A donor at the centre of a square quantum well in a magnetic field

An electron between hard walls at z = 0 and 1.5 has H = ½(p + A)² − 1/r, with r measured from z = 0.75 on the axis, and A = 2.5(−y, x), in effective atomic units. In the continuum, enclose E, the lowest level with L_z = 0 that is even about the midplane, measured from (2/9)π² + 2.5.

Bounds are rounded outwards (lower ones down, upper ones up), with the costs Δ rounded down, and θ and the lowest K up. Percentages come from the printed bounds, and the one after “at most” is rounded up.

With ρ the distance in the plane, 1/r ≤ 1/ρ, and dropping the diamagnetic term gives the two-dimensional level n = 1/2, E ≥ −2 − 2.5, the last term being B(L_z − 1)/2.

Subband n is sin(nπz/1.5). The next six subbands of even parity, 3, 5, 7, 9, 11 and 13, cost 8, 24, 48, 80, 120 and 168 times (2/9)π² more than the lowest, or at least Δ = 17.5, 52.6, 105, 175, 263 and 368. Hydrogen's ground state and the diamagnetic inequality give ⟨1/r⟩ ≤ √(2⟨K⟩) for the whole kinetic energy K. The ratio of that bound to K's excess over the threshold falls as K grows. So in the higher subbands it is greatest at their lowest K, about 22.3, where it's √44.6/17.5 ≤ θ = 0.39. So 0.61Δ is left after the attraction. Let V(ρ) be the elements of 1/r from the lowest subband, with V₁ the diagonal one. Keeping that subband alone, the planar well of depth V₁ bounds E from above. Completing a square with each higher subband's remaining cost gives the deeper well W = V₁ + ΣV²/(0.61Δ), which bounds it from below. The table shows three of the V. Its W sums five, unrounded, and charges the rest of the variance to the sixth Δ.
ρ | 1/ρ | V₁ | V to 3 | V to 5 | V to 7 | variance of 1/r | W | 0.8/ρ − 0.24 + 3.125ρ²
0.06 | 16.7 | 6.44 | −3.3 | 2.0 | −1.4 | 19 | 7.66 | 13.1
0.08 | 12.5 | 5.70 | −2.7 | 1.5 | −0.91 | 11 | 6.47 | 9.78
0.1 | 10.0 | 5.15 | −2.2 | 1.1 | −0.63 | 6.7 | 5.65 | 7.79
0.2 | 5.00 | 3.51 | −1.0 | 0.29 | −0.12 | 1.1 | 3.61 | 3.89
0.3 | 3.33 | 2.67 | −0.54 | 0.088 | −0.029 | 0.30 | 2.70 | 2.71
0.4 | 2.50 | 2.15 | −0.31 | 0.024 | −0.0099 | 0.099 | 2.16 | 2.26
0.6 | 1.67 | 1.54 | −0.13 | −0.0037 | −0.0034 | 0.017 | 1.54 | 2.22
0.8 | 1.25 | 1.19 | −0.064 | −0.0053 | −0.0022 | 0.0042 | 1.19 | 2.76
1 | 1.00 | 0.967 | −0.036 | −0.0041 | −0.0015 | 0.0013 | 0.967 | 3.69
The last column is proved to exceed W, so E ≥ −2.5 + 0.24 − 0.8²/(2·0.5²) ≥ −3.54. The mean squared separation along z is 2.25·(1/12 − 0.5/π²) ≈ 0.0735, so far out V₁ ≈ 1/ρ − 0.0368/ρ³.

Fine staircases put V₁'s level between −2.213 and −2.195, so E ≤ −2.195. All the V² add up to the variance of 1/r in the lowest subband, so W's sum can stop after a few terms, with the remainder charged to the next Δ:
terms | next Δ | lower | gap/binding | seconds
0 | 17.5 | −2.390 | 8.9% | 0.4
1 | 52.6 | −2.328 | 6.1% | 0.4
2 | 105 | −2.318 | 5.6% | 0.4
3 | 175 | −2.315 | 5.5% | 0.4
5 | 368 | −2.314 | 5.4% | 0.4
So one subband misses at most 5.5% of the binding energy, which is taken at the upper bound. The staircases' own error is 15% of the last gap.

The one-subband state has ⟨ρ⟩ ≈ 0.473 and ⟨V₁⟩ ≈ 2.36, and ⟨V²⟩/Δ is 0.88/17.5 ≈ 0.050 for 3, 0.27/52.6 ≈ 0.0051 for 5, 0.14/105 ≈ 0.0013 for 7, 0.084/175 ≈ 4.8e-4 for 9 and 0.056/263 ≈ 2.1e-4 for 11 (uncertified).

Moving the donor (at the centre only odd n couple):
its z | θ | lower | upper | gap/binding
0.75 | 0.39 | −2.314 | −2.195 | 5.4%
0.5625 | 0.73 | −2.546 | −2.068 | 23%
0.375 | 0.73 | −2.319 | −1.760 | 32%
0.1875 | 0.73 | −1.675 | −1.417 | 18%
0 | 0.73 | −1.2340 | −1.1457 | 7.7%
−0.375 | 0.73 | −0.8475 | −0.8194 | 3.4%